11 repelling beads joined by 10 springs into a tree

Classical beads a to k move in three dimensions. Each of the springs ab, bc, cd, ck, de, di, dj, ef, eh, fg has the energy r²/2, and each of the 55 pairs of beads adds −ln r, r being their distance. Springs can cross. Enclose the lowest energy E₀.

Bounds are rounded outwards (lower ones down, upper ones up), the best c down, and energies in other dimensions up. Gaps come from the printed bounds.

For any w > 0, −ln r ≥ m(w) − wr²/2 with m = (1 + ln w)/2, and equality at w = 1/r². Giving each pair a weight w leaves Σ m(w) plus a quadratic form in the positions, with the matrix Ω = L − L(w), where L is the springs' graph Laplacian and L(w) that of the weights. So Ω ⪰ 0 proves E₀ ≥ Σ m(w).

Equal weights. The degrees are 1, 2, 3, 4, 3, 2, 1, 1, 1, 1, 1, and det(λ − L) = λ(λ − 1)(λ⁴ − 7λ³ + 14λ² − 8λ + 1)(λ⁵ − 12λ⁴ + 49λ³ − 82λ² + 53λ − 11). Its lowest nonzero root, 0.1729, must cover the eigenvalue 11w of L(w), so w = 0.01571 (rounded down) and E₀ ≥ −86.73.

Paths. There are 10, 14, 16, 10, 4, 1 pairs at graph distances D = 1, 2, 3, 4, 5, 6. Try w = c/D². By Cauchy–Schwarz a pair's r² is at most D times the sum of r² along a shortest path, so it loads each spring there by c/D, shared equally among such paths. The loads, divided by c, are
cd de: 1 + 5/2 + 9/3 + 8/4 + 4/5 + 1/6 = 9.4667
bc ef: 1 + 3/2 + 5/3 + 5/4 + 3/5 + 1/6 = 6.1833
di dj: 1 + 3/2 + 4/3 + 2/4 = 4.3333
ck eh: 1 + 2/2 + 4/3 + 2/4 + 1/5 = 4.0333
ab fg: 1 + 1/2 + 2/3 + 3/4 + 2/5 + 1/6 = 3.4833
Loads up to 1 keep Ω ⪰ 0, so c ≈ 0.1056. The unrounded c gives m ≈ −0.6239, −1.3170, −1.7225, −2.0102, −2.2333, −2.4156 and E₀ ≥ −83.69. Testing Ω directly allows c = 0.1575, for −72.71.

Free weights. E is convex in the Gram matrix of the beads, so its minimum in 10 dimensions is easy to find, and its unrounded distances give the best w, here rounded down.
pairs | D | r | w | m
ab fg | 1 | 1.712 | 0.341 | −0.03794
bc ef | 1 | 2.630 | 0.144 | −0.46897
cd de | 1 | 3.627 | 0.076 | −0.78851
ck eh | 1 | 1.508 | 0.439 | 0.08837
di dj | 1 | 1.491 | 0.449 | 0.09963
ac eg | 2 | 4.341 | 0.053 | −0.96873
bd df | 2 | 6.171 | 0.0262 | −1.32100
bk fh | 2 | 2.545 | 0.154 | −0.43540
ce | 2 | 7.204 | 0.0192 | −1.47642
ci cj ei ej | 2 | 3.985 | 0.0629 | −0.88310
dh dk | 2 | 4.728 | 0.0447 | −1.05389
ij | 2 | 2.733 | 0.133 | −0.50870
ad dg | 3 | 7.867 | 0.0161 | −1.56447
ak gh | 3 | 4.056 | 0.0607 | −0.90091
be cf | 3 | 9.788 | 0.0104 | −1.78297
bi bj fi fj | 3 | 6.335 | 0.0249 | −1.34644
ch ek | 3 | 8.116 | 0.0151 | −1.59653
hi hj ik jk | 3 | 5.157 | 0.0375 | −1.14171
ae cg | 4 | 11.489 | 0.00757 | −1.94178
ai aj gi gj | 4 | 7.973 | 0.0157 | −1.57705
bf | 4 | 12.339 | 0.00656 | −2.01338
bh fk | 4 | 10.742 | 0.00866 | −1.87452
hk | 4 | 8.828 | 0.0128 | −1.67916
af bg | 5 | 14.026 | 0.00508 | −2.14122
ah gk | 5 | 12.454 | 0.00644 | −2.02261
ag | 6 | 15.707 | 0.00405 | −2.25452
Ω has the diagonal 0.475, 1.254, 2.11, 2.776, 2.11, 1.254, 0.475, 0.184, 0.136, 0.136, 0.184, and exact elimination finds only the positive pivots 0.475, 0.339, 0.300, 0.562, 1.10, 0.788, 0.002, 0.001, 0.002, 0.0009. So E₀ ≥ −65.149. Weights of 14 digits (0.01 s) give −65.096120, and with the best of 150 descents in 3D,
−65.096120 ≤ E₀ ≤ −65.096119.

Relative to the spring energy, which the virial theorem fixes at 27.5, the gap is 79% with equal weights, 68% with paths, 28% with the best c and under 0.0001% with free weights. The relaxed optimum spans 3 dimensions (numerically), with Σx² = 264, 6.96, 3.74 along its principal axes. The best energies found in 1D (−40.3230) and in 2D (−65.0475) obey the same bound.